A sum of squares for six Majorana fermions with five couplings

The γᵢ are Hermitian, with γᵢγⱼ + γⱼγᵢ = 2δᵢⱼ, and act on 8 states, of both fermion parities. A string is a Hermitian product such as iγ₁γ₂, and squares to 1. Enclose the lowest eigenvalue E₀ of
  (a) H = −4γ₁γ₂γ₃γ₄ − 2γ₁γ₂γ₅γ₆ + γ₂γ₃γ₄γ₅ − 4γ₂γ₃γ₄γ₆ + γ₂γ₄γ₅γ₆
  (b) H = γ₁γ₂γ₃γ₄ + γ₁γ₂γ₅γ₆ + γ₂γ₃γ₄γ₅ + γ₂γ₃γ₄γ₆ − γ₂γ₄γ₅γ₆
  (c) H = −3γ₁γ₂γ₃γ₄ + 2γ₁γ₂γ₅γ₆ − 3γ₂γ₃γ₄γ₅ + γ₂γ₃γ₄γ₆ − 3γ₂γ₄γ₅γ₆

Bounds are rounded outwards (lower ones down, upper ones up). Unless stated otherwise, percentages come from the rounded numbers as printed.

(a) Giving each term its own lowest eigenvalue, E₀ ≥ −12. The aim is to write the energy as a constant plus squares A†A, whose means cannot be negative. Take
  A₁ = 3γ₁γ₂γ₃γ₄ + γ₁γ₄ + 3γ₃γ₄γ₅γ₆
    A₁†A₁ = 19 − 18γ₁γ₂γ₅γ₆ + 6γ₁γ₃γ₅γ₆
  A₂ = 6γ₂ + 4γ₁γ₃γ₄ + γ₃γ₄γ₅ − 4γ₃γ₄γ₆ + γ₄γ₅γ₆
    A₂†A₂ = 70 − 48γ₁γ₂γ₃γ₄ + 12γ₂γ₃γ₄γ₅ − 48γ₂γ₃γ₄γ₆ + 12γ₂γ₄γ₅γ₆ − 8γ₁γ₃γ₅γ₆
Let W = 4A₁†A₁ + 3A₂†A₂, and compare it with the energy term by term:
operator | coefficient in W | in 36H
γ₁γ₂γ₃γ₄ | 3·(−48) = −144 | −144
γ₁γ₂γ₅γ₆ | 4·(−18) = −72 | −72
γ₂γ₃γ₄γ₅ | 3·12 = 36 | 36
γ₂γ₃γ₄γ₆ | 3·(−48) = −144 | −144
γ₂γ₄γ₅γ₆ | 3·12 = 36 | 36
γ₁γ₃γ₅γ₆ | 4·6 + 3·(−8) = 0 | 0
1 | 4·19 + 3·70 = 286 | 0
So 36H = W − 286. As ⟨W⟩ ≥ 0, E₀ ≥ −143/18 ≥ −7.9445.

For an upper bound, start from the uniform mixture with γ₁γ₂γ₃γ₄ = γ₁γ₂γ₅γ₆ = 1. With c = cos θ and s = sin θ, U = exp(iθG/2) has U†PU = cP + i·sPG if P anticommutes with G. Apply U in turn for
  G = iγ₁γ₆, c₁ = 21/29, s₁ = −20/29
  G = iγ₁γ₄, c₂ = 40/41, s₂ = 9/41
  G = iγ₁γ₅, c₃ = 40/41, s₃ = 9/41
Only products of the fixed strings have nonzero means in the starting state, so ⟨γ₁γ₂γ₃γ₄⟩ = c₁c₃ = 840/1189, ⟨γ₁γ₂γ₅γ₆⟩ = c₂ = 40/41, ⟨γ₂γ₃γ₄γ₅⟩ = −c₁s₃ = −189/1189, ⟨γ₂γ₃γ₄γ₆⟩ = −s₁c₂ = 800/1189, ⟨γ₂γ₄γ₅γ₆⟩ = −s₂c₃ = −360/1681. This gives ⟨H⟩ = −4·(840/1189) − 2·(40/41) − 189/1189 − 4·(800/1189) − 360/1681 ≤ −7.8415.

Hence −7.9445 ≤ E₀ ≤ −7.8415, a gap of 1.3% of the trial energy's depth below the spectrum's mean (at 0). Numerically (uncertified) E₀ ≈ −7.8950, so the upper bound has 52% of the slack. Of the unrounded lower bound's slack in the ground state, in shares rounded to add up, the squares in turn hold 22%, 78%.

(b) Term by term, E₀ ≥ −5. Take
  A₁ = 3 + 6γ₁γ₂γ₃γ₄ + γ₁γ₄ − 3γ₁γ₅ − 3γ₁γ₆ − 2γ₁γ₃γ₅γ₆
    A₁†A₁ = 68 + 36γ₁γ₂γ₃γ₄ − 12γ₁γ₃γ₅γ₆ + 36γ₂γ₃γ₄γ₅ + 36γ₂γ₃γ₄γ₆ − 24γ₂γ₄γ₅γ₆ + 4γ₃γ₄γ₅γ₆
  A₂ = 3γ₂ + γ₃ − 3γ₁γ₅γ₆ − γ₄γ₅γ₆
    A₂†A₂ = 20 + 18γ₁γ₂γ₅γ₆ − 6γ₂γ₄γ₅γ₆ + 6γ₁γ₃γ₅γ₆ − 2γ₃γ₄γ₅γ₆
Let W = A₁†A₁ + 2A₂†A₂:
operator | in W | in 36H
γ₁γ₂γ₃γ₄ | 36 | 36
γ₁γ₂γ₅γ₆ | 2·18 = 36 | 36
γ₂γ₃γ₄γ₅ | 36 | 36
γ₂γ₃γ₄γ₆ | 36 | 36
γ₂γ₄γ₅γ₆ | −24 + 2·(−6) = −36 | −36
γ₁γ₃γ₅γ₆ | −12 + 2·6 = 0 | 0
γ₃γ₄γ₅γ₆ | 4 + 2·(−2) = 0 | 0
1 | 68 + 2·20 = 108 | 0
So 36H = W − 108. Thus E₀ ≥ −3.

For an upper bound, start from the uniform mixture with γ₁γ₂γ₃γ₄ = γ₁γ₂γ₅γ₆ = −1. Apply U in turn for
  G = iγ₁γ₆, c₁ = 21/29, s₁ = −20/29
  G = iγ₁γ₅, c₂ = 21/29, s₂ = −20/29
  G = iγ₁γ₄, c₃ = 12/13, s₃ = 5/13
Then ⟨γ₁γ₂γ₃γ₄⟩ = −c₁c₂ = −441/841, ⟨γ₁γ₂γ₅γ₆⟩ = −c₃ = −12/13, ⟨γ₂γ₃γ₄γ₅⟩ = c₁s₂c₃ = −5040/10933, ⟨γ₂γ₃γ₄γ₆⟩ = s₁c₃ = −240/377, ⟨γ₂γ₄γ₅γ₆⟩ = s₃ = 5/13. This gives ⟨H⟩ = −441/841 − 12/13 − 5040/10933 − 240/377 − 5/13 ≤ −2.9296.

Hence −3 ≤ E₀ ≤ −2.9296, a gap of 2.4% of the trial energy's depth below the spectrum's mean (at 0). Numerically E₀ ≈ −3.0000, so the upper bound has all of the slack.

(c) Term by term, E₀ ≥ −12. Take
  A₁ = 3γ₂γ₃γ₄γ₅ − 9γ₂γ₄γ₅γ₆ − 2γ₃γ₅ − 6γ₃γ₆ + 6γ₁γ₃γ₅γ₆
    A₁†A₁ = 166 − 36γ₂γ₄γ₅γ₆ + 36γ₁γ₂γ₄γ₆ + 36γ₂γ₃γ₄γ₆ − 108γ₂γ₃γ₄γ₅ − 108γ₁γ₂γ₃γ₄
  A₂ = 2γ₂ − 2γ₁γ₂γ₄ + γ₂γ₄γ₅ − 3γ₁γ₅γ₆
    A₂†A₂ = 18 + 12γ₁γ₂γ₅γ₆ − 12γ₂γ₄γ₅γ₆ − 6γ₁γ₂γ₄γ₆
Let W = A₁†A₁ + 6A₂†A₂:
operator | in W | in 36H
γ₁γ₂γ₃γ₄ | −108 | −108
γ₁γ₂γ₅γ₆ | 6·12 = 72 | 72
γ₂γ₃γ₄γ₅ | −108 | −108
γ₂γ₃γ₄γ₆ | 36 | 36
γ₂γ₄γ₅γ₆ | −36 + 6·(−12) = −108 | −108
γ₁γ₂γ₄γ₆ | 36 + 6·(−6) = 0 | 0
1 | 166 + 6·18 = 274 | 0
So 36H = W − 274. Thus E₀ ≥ −137/18 ≥ −7.6112.

For an upper bound, start from the uniform mixture with γ₁γ₂γ₃γ₄ = 1, γ₁γ₂γ₅γ₆ = −1. Apply U in turn for
  G = iγ₁γ₄, c₁ = 3/5, s₁ = 4/5
  G = iγ₁γ₅, c₂ = 15/17, s₂ = −8/17
  G = iγ₁γ₆, c₃ = 40/41, s₃ = 9/41
Then ⟨γ₁γ₂γ₃γ₄⟩ = c₂c₃ = 600/697, ⟨γ₁γ₂γ₅γ₆⟩ = −c₁ = −3/5, ⟨γ₂γ₃γ₄γ₅⟩ = −s₂ = 8/17, ⟨γ₂γ₃γ₄γ₆⟩ = −c₂s₃ = −135/697, ⟨γ₂γ₄γ₅γ₆⟩ = s₁c₂c₃ = 480/697. This gives ⟨H⟩ = −3·(600/697) + 2·(−3/5) − 3·(8/17) − 135/697 − 3·(480/697) ≤ −7.4539.

Hence −7.6112 ≤ E₀ ≤ −7.4539, a gap of 2.1% of the trial energy's depth below the spectrum's mean (at 0). Numerically E₀ ≈ −7.5538, so the upper bound has 64% of the slack. The squares hold 70%, 30%.